The vertical singlet–triplet gap of cyclopentadienethione, by partitioning

Cyclopentadienethione, C₅H₄S, is the planar ring C(S)–CH–CH–CH–CH, numbered 1 to 5 in that order, with S6 on C1. The ring atoms lie on a circle in the yz plane, with z pointing from its centre to C1 and numbers increasing from +z towards +y, and outside bonds are radial. Its bonds, and their symmetric copies, are C1–C2 = 1.48, C2–C3 = 1.36, C3–C4 = 1.48, C1–S6 = 1.63 and C–H = 1.09 Å. Ĥ is the Coulomb Hamiltonian of 6 π electrons (44 more are frozen) in 6 orbitals: π₁² π₂² π₃² of Hartree–Fock (RHF) in cc-pVDZ, and the 3 virtual π combinations closest to the STO-3G space. Its rounded integrals define a finite-basis problem, not the continuum one. Energies are in mEh, with totals counted from E(RHF) = −589.152 Eh. The Fock levels are π₁ −519 (23% on C1), π₂ −373 (51% on S6), π₃ −331 (33% each on C2 and C5), π₄ 67 (33% on S6), π₅ 330 (35% on C1) and π₆ 341 (33% each on C3 and C4). Percentages are uncertified weights of orbitals on atoms and, below, of vectors in excitations i → a of the RHF determinant (only the largest are listed). The active orbitals are then relaxed to minimize the mean energy of the two states below (CASSCF), and keep their names.

Bound G = E(triplet) − E(singlet) between the lowest states of each spin in these orbitals (labels in C₂v), from growing sets of perturbatively selected configurations. Bounds are rounded outwards. Widths are taken from the printed bounds; other table entries, intermediate steps and diagnostics use unrounded values.

As an exception, the bounds on G come from the printed bounds on the two energies. The Ritz bound U is rounded up.

Each set starts from the heaviest configuration in its spin's lowest state, as found by an untimed diagonalization. The kept configurations give a Ritz bound U, with residual r. Replacing Ĥ's block among the others by anything smaller gives a lower bound, as a small Schur complement. Two choices are a flat floor q, and a scaled diagonal U + κ(D − U), with D each configuration's mean energy. The best q and κ are found from that whole block, and proved by Cholesky factorizations. For small r, the scaled bound is usually about U − e₂/κ, where e₂ = Σr²/(D − U) is the second-order correction.

The singlet (95 ¹A₁ states) starts from RHF's occupations. Its largest second-order terms are 16.4 (π₂² → π₄²), 9.73 (π₁ π₃ → π₄ π₆) and 7.68 (π₃² → π₆²). With a residual norm of 221.75 and q = 125, the flat bound is 63.77 − √(61.23² + 221.75²) ≈ −166.3.
kept | ms | U | ‖r‖ | q | flat bound | e₂ | κ | scaled bound | state that limits κ
1 | 10 | 2.6 | 222 | 125 | −166.3 | 74.0 | 0.23 | −152.8 | 16% π₃² → π₄²
4 | 10 | −21.4 | 200 | 146 | −158.2 | 51.3 | 0.31 | −135.9 | 16% π₃² → π₄ π₅
7 | 9 | −40.0 | 163 | 162 | −134.3 | 31.8 | 0.38 | −109.9 | 16% π₃² → π₄ π₅
14 | 7 | −55.6 | 137 | 175 | −134.2 | 20.0 | 0.43 | −104.6 | 19% π₃² → π₄ π₅
25 | 8 | −74.2 | 88.5 | 196 | −111.1 | 6.22 | 0.57 | −86.8 | 35% π₂ → π₄
43 | 9 | −79.6 | 53.3 | 219 | −92.1 | 2.05 | 0.66 | −83.1 | 36% π₂ → π₄
With 25 kept, the scaled bound is 4.7 under the uncertified −82.071, and the flat one 29. Plain U − e₂ is no bound: with 1 kept it gives −71.4, above that −82.071.

The triplet (96 ³B₂ states) starts from π₃ → π₄. Its largest second-order terms are 15.1 (π₂ π₃ → π₄²), 14.5 (π₃ → π₅) and 7.99 (π₁ → π₆). With a residual norm of 187.70 and q = 117, the flat bound is 99.69 − √(17.31² + 187.70²) ≈ −88.9.
kept | ms | U | ‖r‖ | q | flat bound | e₂ | κ | scaled bound | state that limits κ
1 | 10 | 82.4 | 188 | 117 | −88.9 | 80.0 | 0.12 | −75.0 | 55% π₂ π₃ → π₄²
3 | 8 | 60.2 | 185 | 216 | −65.9 | 55.4 | 0.31 | −53.4 | 17% π₁ π₃ → π₄²
8 | 9 | 39.8 | 165 | 262 | −51.9 | 36.2 | 0.41 | −33.8 | 15% π₃² → π₄ π₆
15 | 8 | 30.6 | 151 | 286 | −44.3 | 27.6 | 0.48 | −23.1 | 19% π₃² → π₄ π₆
25 | 9 | 18.2 | 128 | 349 | −32.0 | 17.4 | 0.55 | −15.3 | 20% π₁ π₂ → π₄ π₆
43 | 10 | 1.9 | 77.0 | 369 | −17.9 | 5.39 | 0.66 | −7.4 | 12% π₁ π₂ → π₅ π₆
With 25 kept, the scaled bound is 10 under the uncertified −4.906, and the flat one 27. Plain U − e₂ is no bound: with 1 kept it gives 2.4, above that −4.906. Ignoring the signs outside the kept 25, as Gershgorin's discs do, would cut κ from 0.55 to 0.001.

Factorizations show that no other symmetry of either spin in this space falls below its bound. Row by row, with the better lower bound, G lies in [−77.6, 235.2], [−32.0, 196.1], [6.2, 149.7], [32.5, 135.2], [58.9, 105.0] and [72.2, 85.0]. The last is [1.96, 2.32] eV, with a width of 17% of the uncertified |G| = 77.16 mEh. In this space the singlet is lower, as row 3 is the first to show.